Handy–Bessis bounds for the potential −1/r + 0.1r − r² + 2r⁶ (three dimensions, ℓ = 2)

A particle in three dimensions has H = ½p² + V(r), with V = −1/r + 0.1r − r² + 2r⁶ and ħ = m = 1. Its angular momentum is ℓ = 2. Bound the lowest level of this sector, E₀.

Bounds, including derived ones, are rounded outwards (lower ones down, upper ones up). Widths and widening factors come from the printed numbers.

The reduced radial function u obeys −0.5u″ + Uu = Eu, with U = 3r⁻² − r⁻¹ + 0.1r − r² + 2r⁶, and vanishes at the origin like r³. The lowest state has no node, so μₜ = ∫rᵗ Gu dr, with G = r³, are the moments of a positive measure. For a test function Gh, (H − E)Gh = GR with
  R = −0.5h″ − 3r⁻¹h′ + (2r⁶ − r² + 0.1r − r⁻¹ − E)h.
At E = E₀, ∫GRu dr = 0. Taking h = rᵗ gives
  2μₜ₊₆ − μₜ₊₂ + 0.1μₜ₊₁ − Eμₜ − μₜ₋₁ − 0.5t(t + 5)μₜ₋₂ = 0
With μ₀ = 1, in terms of E, μ₁, μ₋₁, μ₂, μ₃, μ₄ and μ₅,
  μ₆ = 0.5E − 0.05μ₁ + 0.5μ₋₁ + 0.5μ₂
  μ₇ = 0.5 + 0.5Eμ₁ + 1.5μ₋₁ − 0.05μ₂ + 0.5μ₃
  μ₈ = 3.5 + 0.5μ₁ + 0.5Eμ₂ − 0.05μ₃ + 0.5μ₄
  μ₉ = 6μ₁ + 0.5μ₂ + 0.5Eμ₃ − 0.05μ₄ + 0.5μ₅

Their Hankel matrix must be positive, also when weighted by r⁻¹. For instance,
  μ₄μ₆ − μ₅² = 0.5Eμ₄ − 0.05μ₁μ₄ + 0.5μ₂μ₄ + 0.5μ₄μ₋₁ − μ₅² ≥ 0
  μ₅μ₇ − μ₆² = (−100E² + 20Eμ₁ − 200Eμ₂ + 200μ₅ − 200Eμ₋₁ − μ₁² + 20μ₁μ₂ + 200Eμ₁μ₅ + 20μ₁μ₋₁ − 100μ₂² − 20μ₂μ₅ − 200μ₂μ₋₁ + 200μ₃μ₅ + 600μ₅μ₋₁ − 100μ₋₁²)/400 ≥ 0
Where that fails, some h has R > 0, which the integral above forbids at E₀. At E = 5.6,
  h = r² − 3.2r + 2.62
  h′ = 2r − 3.2
  h″ = 2
  R = 2r⁸ − 6.4r⁷ + 5.24r⁶ − r⁴ + 3.3r³ − 8.54r² + 17.182r − 18.472 + 6.98r⁻¹
R is positive for r > 0, with minimum 0.15 at r ≈ 0.856. As h > 0 too, the local energy E + R/h exceeds E, and E₀ > 5.6 (Barta).
At E = 8.4,
  h = r⁴ − 4.3r³ + 5.4r² − 0.5r − 1.943
  h′ = 4r³ − 12.9r² + 10.8r − 0.5
  h″ = 12r² − 25.8r + 10.8
  R = 2r¹⁰ − 8.6r⁹ + 10.8r⁸ − r⁷ − 4.886r⁶ + 4.4r⁵ − 14.23r⁴ + 36.16r³ − 57.167r² + 50.2057r − 20.9788 + 3.443r⁻¹
R is positive for r > 0, with minimum 0.015 at r ≈ 1.18. Here h changes sign at r ≈ 1.46. Kept only where h < 0, so that hR < 0, the test function is a trial state of energy below E, so E₀ < 8.4.
The table has the best bounds found as more moments are used, each with an exactly checked h. Diagonalization guides the search for E. The interval's width is relative to the first excitation energy in this sector, E₁ − E₀ ≈ 10.2.

moments up to | matrix size | E₀ | width | seconds
r⁶ | 4 | none | — | 0.02
r⁸ | 5 | ≥ 6.1 | — | 0.04
r¹⁰ | 6 | [6.4, 8.2] | 0.18 | 0.05
r¹² | 7 | [7.39, 7.81] | 0.041 | 0.07
r¹⁴ | 8 | [7.41, 7.497] | 0.0085 | 0.08
r¹⁶ | 9 | [7.4757, 7.496] | 0.0020 | 0.1
r²⁰ | 11 | [7.47911, 7.4801] | 9.7×10⁻⁵ | 0.1
r²⁴ | 13 | [7.479316, 7.479357] | 4.0×10⁻⁶ | 0.2
r²⁸ | 15 | [7.4793318, 7.4793340] | 2.2×10⁻⁷ | 0.3

With moments up to r¹²: leaving out the matrix weighted by r⁻¹ widens the interval to [5.6, 18.4], by a factor of 30. Any positive factor may multiply both the measure and the test function, which changes the recursion. With moments up to r¹², and factors scaled to the diagonalized state's size:

factor | E₀ | width
exp(−1.6r) | [7.24, 7.70] | 0.045
exp(−4r) | [7.23, 7.86] | 0.062
exp(−10r) | [6.8, 9.4] | 0.25
exp(−0.8r²) | [7.34, 7.54] | 0.020
exp(−2r²) | [7.459, 7.60] | 0.014
exp(−5r²) | [5.1, 9.0] | 0.38

With the factor exp(−2r²),
  R = −0.5h″ + (4r − 3r⁻¹)h′ + (2r⁶ − 9r² + 0.1r + 14 − r⁻¹ − E)h
  2μₜ₊₆ − 9μₜ₊₂ + 0.1μₜ₊₁ + [2(2t + 7) − E]μₜ − μₜ₋₁ − 0.5t(t + 5)μₜ₋₂ = 0
At E = 7.45,
  h = r⁶ − 4.8r⁵ + 8.87r⁴ − 8.7r³ + 5.16r² − 1.547r + 0.656
  h′ = 6r⁵ − 24r⁴ + 35.48r³ − 26.1r² + 10.32r − 1.547
  h″ = 30r⁴ − 96r³ + 106.44r² − 52.2r + 10.32
  R = 2r¹² − 9.6r¹¹ + 17.74r¹⁰ − 17.4r⁹ + 1.32r⁸ + 40.206r⁷ − 48.448r⁶ − 49.253r⁵ + 124.5085r⁴ − 35.816r³ − 81.9407r² + 82.98475r − 30.2762 + 3.985r⁻¹
R is positive for r > 0, with minimum 0.0021 at r ≈ 1.14. Also h > 0, so E₀ > 7.45.
At E = 7.7,
  h = r⁴ − 1.6r³ + 0.4r² − 0.16r − 0.9
  h′ = 4r³ − 4.8r² + 0.8r − 0.16
  h″ = 12r² − 9.6r + 0.8
  R = 2r¹⁰ − 3.2r⁹ + 0.8r⁸ − 0.32r⁷ − 10.8r⁶ + 14.5r⁵ + 18.54r⁴ − 28.8r³ − 2.596r² + 17.062r − 8.31 + 1.38r⁻¹
R is positive for r > 0, with minimum 0.011 at r ≈ 0.746. Here h changes sign at r ≈ 1.62, so E₀ < 7.7.

moments up to | E₀ with this factor | width | seconds
r⁶ | none | — | 0.02
r⁸ | [6.3, 8.9] | 0.25 | 0.04
r¹⁰ | [7.06, 7.65] | 0.058 | 0.05
r¹² | [7.459, 7.60] | 0.014 | 0.06
r¹⁴ | [7.461, 7.488] | 0.0026 | 0.07
r¹⁶ | [7.4762, 7.4816] | 5.3×10⁻⁴ | 0.09
r²⁰ | [7.47915, 7.479367] | 2.1×10⁻⁵ | 0.1
r²⁴ | [7.4793299, 7.4793377] | 7.6×10⁻⁷ | 0.2
r²⁸ | [7.4793330, 7.4793334] | 3.9×10⁻⁸ | 0.3

Let E* be the lowest level for ℓ = 3. With test functions r⁴ exp(−2r²) h,
  R = −0.5h″ + (4r − 4r⁻¹)h′ + (2r⁶ − 9r² + 0.1r + 18 − r⁻¹ − E)h
  2μₜ₊₆ − 9μₜ₊₂ + 0.1μₜ₊₁ + [2(2t + 9) − E]μₜ − μₜ₋₁ − 0.5t(t + 7)μₜ₋₂ = 0
  μ₆ = −9 + 0.5E − 0.05μ₁ + 0.5μ₋₁ + 4.5μ₂
  μ₇ = 0.5 − 11μ₁ + 0.5Eμ₁ + 2μ₋₁ − 0.05μ₂ + 4.5μ₃
  μ₈ = 4.5 + 0.5μ₁ − 13μ₂ + 0.5Eμ₂ − 0.05μ₃ + 4.5μ₄
At E = 11,
  h = r⁴ − 4.9r³ + 8r² − 5.3r + 1.86
  h′ = 4r³ − 14.7r² + 16r − 5.3
  h″ = 12r² − 29.4r + 16
  R = 2r¹⁰ − 9.8r⁹ + 16r⁸ − 10.6r⁷ − 5.28r⁶ + 44.2r⁵ − 49.49r⁴ − 45.6r³ + 85.63r² + 7.386r − 53.68 + 19.34r⁻¹
R is positive for r > 0, with minimum 0.020 at r ≈ 1.15. Also h > 0, so E* > 11.
At E = 11.9,
  h = r⁴ + 20r³ − 30r² − 3r − 10
  h′ = 4r³ + 60r² − 60r − 3
  h″ = 12r² + 120r − 60
  R = 2r¹⁰ + 40r⁹ − 60r⁸ − 6r⁷ − 29r⁶ − 179.9r⁵ + 294.1r⁴ + 385r³ − 375.3r² − 301.3r + 212 + 22r⁻¹
R is positive for r > 0, with minimum 0.72 at r ≈ 0.888. Here h changes sign at r ≈ 1.64, so E* < 11.9.
Moments up to r²⁸ put E* in [11.3759896, 11.3759900], and E* − E₀ in [3.8966562, 3.8966570].